OHe⁹⁺ at a bond length of 1, 4dδ state: a lower bound for an excited state, by cutting at its nodes

An electron moves around two fixed nuclei on the z axis: A, of charge 8, at z = −0.5, and B, of charge 2, at z = 0.5. Its distances are a from A and b from B. In atomic units, without the constant Coulomb energy between A and B,
  H = −∇²/2 + V, with V = −8/a − 2/b.
Use the prolate spheroidal coordinates λ = a + b and μ = a − b, and let p = λ² − μ², so that λ ≥ 1, −1 ≤ μ ≤ 1 and V = 12μ/p − 20λ/p. The eigenfunctions with angular momentum 2 about the axis can be taken to be (x + iy)² times a function of λ times a function of μ. E is the energy of the one with one node in λ and no nodes in μ, named here by its united-atom limit. Numerically, E ≈ −2.87849 (computed). The task is to prove E ≥ −2.882 without a basis set.

With the factor (x + iy)² taken out, 0.5p(H + 2.882) acts as the sum of
  L = −(λ² − 1)∂²/∂λ² − 6λ∂/∂λ + 1.441λ² − 10λ and
  M = −(1 − μ²)∂²/∂μ² + 6μ∂/∂μ + 6μ − 1.441μ².
Let F be L's eigenvalue with one node, and G be M's with no nodes. If −2.882 is replaced by a higher energy, F + G falls, because p > 0, and it vanishes at E. So the claim is that F + G ≥ 0. Numerically F ≈ 1.1058 and G ≈ −1.0855, so the two lower bounds can afford to lose 0.0203 between them.

To bound an eigenvalue with n nodes, cut the range at any n points. Vanishing there is n conditions, so by the min–max principle the eigenvalue is at least the lowest of the pieces' own lowest eigenvalues, for functions that vanish at the cuts. Nothing is lost if the cuts are at the true nodes. By Barta's inequality, a piece's lowest eigenvalue is at least the infimum of w = Lφ/φ, or Mφ/φ, for any smooth φ that is positive inside it. Take φ to be exp(−S) times a factor that vanishes at the cuts, with separate coefficients in S on each piece. The terms to try are drawn at random from a short list. They are judged by the total over the pieces, since moving the cuts can share out a gain. Optimized values are only computed. The losses come from the printed numbers, as does the final percentage, which is rounded up.

A hydrogen-like 4d orbital with this energy has its radial node at r ≈ 1.25. At that distance from the axis in the midplane, λ = √(1 + 4r²), so first cut at λ = 2.7. With only λ in S, some piece has no bound (computed), so include ln(λ) too.
On 1 ≤ λ ≤ 2.7, with φ = (2.7 − λ) exp(−αλ − β ln(λ)),
  w = −β(λ² − 1)/λ² + 6β + (6α − 10)λ + 1.441λ² − 2β(λ² − 1)/(λ(2.7 − λ)) − 2α(λ² − 1)/(2.7 − λ) + 6λ/(2.7 − λ) − (β/λ + α)²(λ² − 1).
The best choice is α ≈ 1.278 and β ≈ −0.0282, for which inf w ≈ 2.47.
On λ ≥ 2.7, with φ = (λ − 2.7) exp(−αλ − β ln(λ)),
  w = −β(λ² − 1)/λ² + 6β + (6α − 10)λ + 1.441λ² + 2β(λ² − 1)/(λ(λ − 2.7)) + 2α(λ² − 1)/(λ − 2.7) − 6λ/(λ − 2.7) − (β/λ + α)²(λ² − 1).
The best choice is α ≈ 1.088 and β ≈ 0.5394, for which inf w ≈ −1.03.

μ needs no cut.
On −1 ≤ μ ≤ 1, with φ = exp(−αμ),
  w = −α²(1 − μ²) + (6 − 6α)μ − 1.441μ².
The best choice is α ≈ 1.000, for which inf w ≈ −1.44.

Round 1. The bounds lose 2.1 on F and 0.35 on G, so work on F. The lowest piece is λ ≥ 2.7. A piece's level rises as it shrinks, so adjust the cut numerically, towards equal bounds. Rounded, the new cut is at λ = 2.9413, and inf w on the pieces is 1.0948 and 1.0954.

Round 2. The bounds lose 0.011 on F and 0.35 on G, so work on G. The best S is about μ, for which w is −1.36, −1.11, −1.00, −1.07 and −1.28 at μ = −0.9, −0.5, 0, 0.4 and 0.8. Try another term in S:
  term | inf w
  μ³ | −1.4410
  μ⁶ | −1.2089
  1/(2 − μ) | −1.1028
  ln(1 + μ²) | −1.1235
  μ² | −1.1014
Keep μ², so that S = αμ + βμ².

Round 3. The bounds lose 0.011 on F and 0.016 on G, so work on G. The best S is about 1.008μ − 0.0324μ², for which w is −1.037, −1.099, −1.081, −1.052 and −1.064 at μ = −0.9, −0.5, 0, 0.4 and 0.8. Try another term in S:
  term | inf w
  1/(2 − μ) | −1.0867
  ln(1 + μ²) | −1.1005
  ln(2 − μ) | −1.0862
Keep ln(2 − μ), so that S = αμ + βμ² + γ ln(2 − μ).

The bounds are now about 1.0948 and −1.0862, whose sum is safely positive. So it is enough to prove F ≥ 1.09 and G ≥ −1.09. On each piece, try subsets of the terms, and keep the fewest that leave room for rounding. Round their coefficients one at a time, optimizing the rest again. With these rounded coefficients, each piece's inequality is one for a polynomial on an interval, and is proved by Bernstein subdivision:
  1 ≤ λ ≤ 2.9413: φ = (2.9413 − λ) exp(−S) with S = 1.174λ − 0.08 ln(λ) gives w ≥ 1.09
  λ ≥ 2.9413: φ = (λ − 2.9413) exp(−S) with S = 1.1955λ − 0.124 ln(λ) gives w ≥ 1.09
  −1 ≤ μ ≤ 1: φ = exp(−S) with S = 1.064μ − 0.015μ² + 0.1 ln(2 − μ) gives w ≥ −1.09
Hence F + G ≥ 0, and E ≥ −2.882, which is within 0.13% of the computed E.